Casimir bounds for a Heisenberg magnet on a graph of five sites and seven bonds

Site i has spin sᵢ and spin vector Sᵢ (ħ = 1). Enclose the lowest eigenvalue E₀ of
  (a) H = S₁·S₂ + S₁·S₃ + S₁·S₄ + S₂·S₃ + S₂·S₄ + S₃·S₄ + S₄·S₅, with spin 2 on sites 1, 2, 3 and 4; 3/2 on site 5
  (b) H = 2S₁·S₂ + 2S₁·S₃ + 2S₁·S₄ + 2S₂·S₃ + 2S₂·S₄ + 3S₃·S₄ + 3S₄·S₅, with all spins 1/2

(a) Giving each term its own lowest eigenvalue, E₀ ≥ −81/2. Larger blocks can do better, and the addition of angular momenta solves some of them.

If the spins of two groups of sites add up to p ≥ q, the scalar product of their spin vectors is at least −q(p + 1). Allowing stars (a site with some of its neighbours), write H as the sum of the left sides in
  (1/2)S₄·S₅ ≥ −(1/2)·(3/2)·3 = −9/4
  (1/2)S₁·(S₂ + S₃ + S₄) ≥ −(1/2)·2·7 = −7
  (1/2)S₂·(S₁ + S₃ + S₄) ≥ −7
  (1/2)S₃·(S₁ + S₂ + S₄) ≥ −7
  (1/2)S₄·(S₁ + S₂ + S₃ + S₅) ≥ −(1/2)·2·(17/2) = −17/2
The shared terms add up: 1/2 + 1/2 = 1 for S₄·S₅, S₁·S₂, S₁·S₃, S₁·S₄, S₂·S₃, S₂·S₄, S₃·S₄. So E₀ ≥ −127/4 = −31.75.

Over all pairs of a group with total spin S, Σ Sᵢ·Sⱼ = [S(S+1) − Σ sᵢ(sᵢ+1)]/2. Allowing fully connected groups, write H as the sum of the left sides in
  S₄·S₅ ≥ −(3/2)·3 = −9/2
  S₁·S₂ + S₁·S₃ + S₁·S₄ + S₂·S₃ + S₂·S₄ + S₃·S₄ ≥ (0 − 4·6)/2 = −12
So E₀ ≥ −33/2 = −16.5. Allowing bipartite blocks (two groups with every bond between them) gains nothing.

For an upper bound, take the state with
  S₂ + S₅ (spin 7/2) and S₄ coupled to spin 3/2 up, with scalar product −9 and ⟨S₂ᶻ⟩ = 54/35, ⟨S₄ᶻ⟩ = −6/5, ⟨S₅ᶻ⟩ = 81/70
  the singlet S₁·S₃ = −6
In a group of sites at its largest spin p, Sᵢ acts as sᵢ/p times the group's spin, and an inner bond gives sᵢsⱼ. The moments follow from a rule: if spins p and q are coupled to total spin S with Sᶻ = S, the first has the mean z component [S(S+1) + p(p+1) − q(q+1)]/(2S + 2). A bond between separate factors of the state gives ⟨Sᵢᶻ⟩⟨Sⱼᶻ⟩. This gives ⟨H⟩ = −6 − 36/7 − 27/7 = −15.

Hence −16.5 ≤ E₀ ≤ −15, a gap of 10% of the trial energy's depth below the spectrum's mean (at 0). Numerically (uncertified) E₀ ≈ −15.0000, so the lower bound has all of the slack.

(b) Term by term, E₀ ≥ −12.

Allowing stars, write H as the sum of the left sides in
  S₄·S₅ ≥ −(1/2)·(3/2) = −3/4
  S₁·(S₂ + S₃) ≥ −(1/2)·2 = −1
  S₂·(S₁ + S₃) ≥ −1
  S₃·(S₁ + S₂ + S₄) ≥ −(1/2)·(5/2) = −5/4
  2S₄·(S₁ + S₂ + S₃ + S₅) ≥ −2·(1/2)·3 = −3
Here 1 + 2 = 3 for S₄·S₅, S₃·S₄; 1 + 1 = 2 for S₁·S₂, S₁·S₃, S₂·S₃. So E₀ ≥ −7.

Allowing fully connected groups, write H as the sum of the left sides in
  2S₄·S₅ ≥ −2·(1/2)·(3/2) = −3/2
  S₄·(S₃ + S₅) ≥ −1
  2[S₁·S₂ + S₁·S₃ + S₁·S₄ + S₂·S₃ + S₂·S₄ + S₃·S₄] ≥ 2(0 − 4·(3/4))/2 = −3
Here 2 + 1 = 3 for S₄·S₅; 1 + 2 = 3 for S₃·S₄. So E₀ ≥ −11/2 = −5.5. Allowing bipartite blocks gains nothing.

For an upper bound, take the state with
  S₄ and S₃ + S₅ (spin 1) coupled to spin 1/2 up, with scalar product −1 and ⟨S₃ᶻ⟩ = ⟨S₅ᶻ⟩ = 1/3, ⟨S₄ᶻ⟩ = −1/6
  the singlet S₁·S₂ = −3/4
This gives ⟨H⟩ = 2·(−3/4) + 3·(−1/2) + 3·(−1/2) = −9/2 = −4.5.

Hence −5.5 ≤ E₀ ≤ −4.5, a gap of 22% of the trial energy's depth below the spectrum's mean (at 0). Numerically E₀ ≈ −4.5000, so the lower bound has all of the slack.